Weighted cluster bounds for the Hubbard model on the dimerized chain at n = 1

Spin-½ electrons move on an infinite one-dimensional lattice with sites A and B in each cell. Each cell's bonds, with the far end's cell offset in brackets, are of two types:
  α (strong): A–B, with t = 1
  β (weak): B–A(1), with t = 0.8
Each site has two bonds.

  H = −Σ_bonds t T_ij + Σ_sites (U/2) q_i²,

with T_ij = Σ_σ (c†_iσ c_jσ + h.c.) and q_i = n_i − 1. Here U = 10. There is n = 1 electron per site, and e is the ground-state energy per site. How well do clusters of 2 to 8 sites, and stars, bound e from below?

Bounds are rounded outwards (lower ones down, upper ones up), and levels are rounded down unless marked “about”. Unless stated otherwise, gaps and percentages come from the printed numbers.

Single bonds. Sharing each site's terms equally among its bonds writes H as a sum of two-site operators h.
  α, 1 per cell: h = −T_12 + 2.5(q_1² + q_2²). Its covalent and even ionic singlets form [[0, −2], [−2, 5]]. With N = 0 to 4 electrons the lowest levels are 5, 1.5, 2.5 − 0.5√41 ≥ −0.7016, 1.5 and 5.
  β, 1 per cell: h = −0.8 T_12 + 2.5(q_1² + q_2²). Its covalent and even ionic singlets form [[0, −1.6], [−1.6, 5]]. The levels are 5, 1.7, 2.5 − 0.1√881 ≥ −0.4682, 1.7 and 5.
The minima add, so e ≥ [−0.7016 − 0.4682]/2 = −0.5849.

Stars. Give each site its own terms and half of each of its bonds. Its neighbours then enter through a single orbital 2, with hopping ½√(Σt²).
  Σt² = 1² + 0.8², so h = −√0.41 T_12 + 5 q_1², with lowest levels 5, 2.5 − 0.3√74 ≥ −0.0807, 2.5 − 0.1√789 ≥ −0.3090, 2.5 − 0.3√74 ≥ −0.0807 and 5 for N = 0 to 4.
So e ≥ 2 × (−0.3090)/2 = −0.3090.

Upper bounds come from trial states. Uncorrelated sites, filled at random so as to minimize just the on-site terms, have energy 0. A Hartree–Fock state (local spins up to 0.48, hardly any net spin) gives e ≤ −0.162720. Matrix-product states of bond dimension 16 and 40 give e ≤ −0.233188 and −0.233200. A gap is the distance from a lower bound to −0.233200, relative to the energy 0.233200 gained over the uncorrelated sites.

Anderson's clusters. Averaging a ground state over the lattice's symmetries keeps its energy and gives equivalent terms equal means. All sites are equivalent. So if a cluster operator h has the same total coefficient, for each type of term, as one cell of H, then 2e = ⟨h⟩, which is at least the lowest level λ of h over all sectors of particle number and Sᶻ. Particle–hole symmetry makes a chemical potential unnecessary. A cluster's means refer to the lowest state of h, or to a mixture if there are several. The table gives the lower bound on e when each total is shared equally, and when the shares are optimized. Sites are named by position, so B1 is site B of cell 1.
row | sites | bonds | largest sector | equal weights | optimized | gap | seconds
(a) | A0 B0 A1 | 1α 1β | 9 | −0.351186 | −0.271803 | 17% | <0.1
(b) | A0 B0 A1 B1 | 2α 1β | 36 | −0.321185 | −0.252019 | 8.1% | <0.1
(c) | A0 B0 A1 B1 A2 | 2α 2β | 100 | −0.293653 | −0.237225 | 1.7% | 0.2
(d) | A0 B0 A1 B1 A2 B2 | 3α 2β | 400 | −0.272805 | −0.236415 | 1.4% | 0.4
(e) | A0 B0 A1 B1 A2 B2 A3 | 3α 3β | 1225 | −0.273651 | −0.234180 | 0.42% | 2
(f) | A0 B0 A1 B1 A2 B2 A3 B3 | 4α 3β | 4900 | −0.257774 | −0.234135 | 0.40% | 9
With equal weights (e) loses to some smaller cluster. Optimized, (b) with 4 sites beats every equal-weight row.

Number the sites as listed, from 1. Row (a) has bonds α 12, β 23. Its optimized weights round to
  h = −T_12 − 0.8 T_23 + 1.44 q_1² + 8.62 q_2² − 0.06 q_3².
With 0, 1, 2, … electrons the lowest levels are about 10.00, 1.17, −0.544, −0.544, −0.544, 1.17, 10.00. The proved minimum gives e ≥ −0.544199/2 ≥ −0.272100. A separate certificate, not shown, has less rounded coefficients, and its own minimum over all particle numbers gives −0.271803.

Row (c) has bonds α 12 34, β 23 45. Its optimized weights round to
  h = −0.21 T_12 − 0.79 T_34 − 0.5 T_23 − 0.3 T_45 + 0.03 q_1² + 2.1 q_2² + 4.19 q_3² + 3.69 q_4² − 0.01 q_5².
The levels are about 10.00, 5.16, 1.66, −0.39, −0.475, −0.474, −0.475, −0.39, 1.66, 5.16, 10.00. The proved minimum gives e ≥ −0.474833/2 ≥ −0.237417. A separate certificate with less rounded coefficients gives −0.237225.

Row (d) has bonds α 12 34 56, β 23 45. Its optimized weights round to
  h = −0.24(T_12 + T_56)/2 − 0.76 T_34 − 0.8(T_23 + T_45)/2 − 0.02(q_1² + q_6²)/2 + 2.4(q_2² + q_5²)/2 + 7.62(q_3² + q_4²)/2.
The levels are about 10.00, 5.38, 1.96, 0.73, −0.452, −0.456, −0.473, −0.456, −0.452, 0.73, 1.96, 5.38, 10.00. The proved minimum gives e ≥ −0.472848/2 = −0.236424. A separate certificate with less rounded coefficients gives −0.236415.

Row (e) has bonds α 12 34 56, β 23 45 67. In its certificate, h is the sum over rows of the coefficient times the average of the operators.
operators | equal share | mean at equal shares (uncertified) | optimized coefficient, rounded
T_ij on α bonds, total −1:
  T_12 | 1/3 | 0.82 | −0.056
  T_34 | 1/3 | 0.78 | −0.502
  T_56 | 1/3 | 0.71 | −0.442
T_ij on β bonds, total −0.8:
  T_23 | 1/3 | 0.29 | −0.225
  T_45 | 1/3 | 0.32 | −0.417
  T_67 | 1/3 | 0.44 | −0.158
q_i², total 10:
  q_1² | 1/7 | 0.05 | −0.009
  q_2² | 1/7 | 0.06 | 0.561
  q_3² | 1/7 | 0.06 | 2.243
  q_4² | 1/7 | 0.06 | 2.775
  q_5² | 1/7 | 0.05 | 2.511
  q_6² | 1/7 | 0.06 | 1.923
  q_7² | 1/7 | 0.02 | −0.004
The levels are about 10.00, 6.71, 3.99, 1.89, 0.10, −0.462, −0.468, −0.468, −0.468, −0.462, 0.10, 1.89, 3.99, 6.71, 10.00. The proved minimum gives e ≥ −0.468362/2 = −0.234181. A separate certificate with less rounded coefficients gives −0.234180. Equal weights let ⟨T_67⟩ exceed ⟨T_23⟩ by 0.15, and the optimum brings both to about 0.27.

Reweighting (e) gains 0.039471, or 98% of its gap at equal weights. By the unrounded bounds of separate runs, reweighting only q_i² gives 67% of that gain and only T_ij gives 4%.

Result: −0.234135 ≤ e ≤ −0.233200, a gap of 0.40%. The lower bound comes from row (f), by a separate certificate that is not shown. The best mean-field energy found, −0.162720, is too high by 0.070480 to 0.071415.